How a potential on N3 polarizes the rest of 2-thiouracil

2-Thiouracil, C₄H₄N₂OS, is the planar ring NH–C(S)–NH–C(O)–CH–CH, numbered 1 to 6 in that order, with S7 on C2 and O8 on C4. The ring atoms lie on a circle in the yz plane, with z pointing from its centre to N1 and numbers increasing from +z towards +y, and outside bonds are radial. It has N1–C2 = 1.37, C2–N3 = 1.37, N3–C4 = 1.40, C4–C5 = 1.47, C5–C6 = 1.36, C6–N1 = 1.37, C2–S7 = 1.67, C4–O8 = 1.22, N–H = 1.01 and C–H = 1.09 Å. Ĥ is the Coulomb Hamiltonian of 10 π electrons (56 more are frozen) in 8 orbitals: π₁² π₂² π₃² π₄² π₅² of Hartree–Fock (RHF) in cc-pVDZ, and the 3 virtual π combinations closest to the STO-3G space. Its rounded integrals define a finite-basis problem, not the continuum one. Energies are in Eh, with totals counted from E(RHF) = −735.139 Eh. The Fock levels are π₁ −0.659, π₂ −0.567 (33% on N1), π₃ −0.495 (32% on N3), π₄ −0.388, π₅ −0.329 (63% on S7), π₆ 0.166 (31% on C6), π₇ 0.187 (33% on C2) and π₈ 0.368 (31% on C4). Percentages are uncertified weights of orbitals on atoms and, below, of vectors in excitations i → a of the RHF determinant (only the largest are listed).

ψ is the lowest of 1176 ¹A′ states (in Cs), with energy E₀. Let O_b be the number of π electrons on atom b, in Löwdin-orthogonalized projections of the valence STO-3G functions. Adding −εO_a to Ĥ, where a is N3, changes ⟨O_b⟩ by εR_b to first order. Bound R_b, first when b is C6. Bounds are rounded outwards. Widths are taken from the printed bounds; other table entries, intermediate steps and diagnostics use unrounded values.

As an exception, the self-response's ratio to the uncoupled one comes from the printed numbers. Its range is rounded outwards.

R_b = 2⟨f|K⁻¹|g⟩, where K = Ĥ − E₀, and f and g are the parts of O_aψ and O_bψ orthogonal to ψ. An untimed diagonalization, then verified, supplies ψ and the gap in K ⪰ Δ for each symmetry in which f has a part:
symmetry | states | lowest state | Δ | f consists of | ‖f‖ | ‖g‖ | ⟨f, g⟩
¹A′ | 1175 | 55% π₅ → π₆ | 0.273 | 19% π₃ → π₆ and 15% π₁ → π₆ | 0.5108 | 0.6004 | −0.003

For any x and y, with residuals r = f − Kx and s = g − Ky, J = ⟨f, y⟩ + ⟨x, s⟩ is off by ⟨r|K⁻¹|s⟩. As ‖2K⁻¹ − 1/Δ‖ ≤ 1/Δ, R_b lies in 2J + (⟨r, s⟩ ± ‖r‖‖s‖)/Δ (Barnsley–Robinson). With x = y = 0 this is (−0.003046 ± 0.5108×0.6004)/0.273 ≈ [−1.14, 1.12]. Taking x = f/ω, with f's mean excitation energy ω = 0.508, and y likewise, gives −0.0272 + (0.0009363 ± 0.1514×0.1366)/0.273 ≈ [−0.10, 0.06]. Later rows make J stationary in larger spaces: the span of O_cψ over all atoms c, or excitations of the determinant. Widths are relative to the uncertified R_b = −0.0134.
x and y | dimension | ms | 2J | centre shift | ± | R_b | relative width | R_a
x = y = 0 | 0 | 18 | 0 | −0.011 | 1.123 | [−1.14, 1.12] | 16900% | [0.00, 1.92]
x ∝ f, y ∝ g | 1 | 23 | −0.027 | 0.003 | 0.076 | [−0.10, 0.06] | 1190% | [1.02, 1.20]
span of all O_cψ | 7 | 23 | −0.027 | 0.004 | 0.062 | [−0.09, 0.04] | 970% | [1.04, 1.19]
singles | 15 | 37 | −0.011 | −0.008 | 0.502 | [−0.53, 0.49] | 7610% | [0.82, 1.91]
up to doubles | 135 | 34 | −0.011 | −0.004 | 0.357 | [−0.38, 0.35] | 5450% | [0.96, 1.65]
up to triples | 465 | 41 | −0.0128 | −0.0025 | 0.0393 | [−0.055, 0.025] | 597% | [1.09, 1.21]
up to quadruples | 900 | 77 | −0.0132 | −0.0008 | 0.01 | [−0.024, −0.004] | 149% | [1.109, 1.134]
up to quintuples | 1125 | 110 | −0.01337 | −0.00005 | 0.00052 | [−0.0140, −0.0129] | 8.2% | [1.1119, 1.1138]

2J is no bound off the diagonal: it is too high in the row 'singles' and too low in 'x ∝ f, y ∝ g'. The 7 vectors made from the correlated ψ give an interval 5.6 times narrower than the 135 excitations of the determinant.

For all atoms, beside the uncertified sum over uncoupled RHF orbitals:
b | bonds from N3 | ⟨f, g⟩ | uncoupled | x ∝ f, y ∝ g | span of all O_cψ | up to quintuples | first of all the trial spaces to fix the sign
N3 | 0 | 0.2609 | 0.759 | [1.02, 1.20] | [1.04, 1.19] | [1.1119, 1.1138] | x ∝ f, y ∝ g
C2 | 1 | −0.1137 | −0.266 | [−0.48, −0.30] | [−0.44, −0.30] | [−0.3663, −0.3641] | x ∝ f, y ∝ g
C4 | 1 | −0.0829 | −0.158 | [−0.37, −0.21] | [−0.36, −0.21] | [−0.2797, −0.2782] | x ∝ f, y ∝ g
N1 | 2 | −0.0039 | −0.030 | [−0.08, 0.09] | [−0.06, 0.08] | [0.0041, 0.0059] | up to quintuples
C5 | 2 | −0.0011 | 0.005 | [−0.10, 0.09] | [−0.08, 0.07] | [−0.01385, −0.01297] | up to quadruples
S7 | 2 | −0.0319 | −0.164 | [−0.38, −0.18] | [−0.37, −0.23] | [−0.2968, −0.2934] | x ∝ f, y ∝ g
O8 | 2 | −0.0242 | −0.116 | [−0.24, −0.05] | [−0.22, −0.08] | [−0.1528, −0.1509] | x ∝ f, y ∝ g
C6 | 3 | −0.0030 | −0.030 | [−0.10, 0.06] | [−0.09, 0.04] | [−0.0140, −0.0129] | up to quadruples

Alternation of the sign with the number of bonds provably fails at C5, S7 and O8. The uncoupled estimate has the wrong sign at N1 and C5. By the best bounds on R_a, the self-response is 1.46 to 1.47 times the uncoupled one.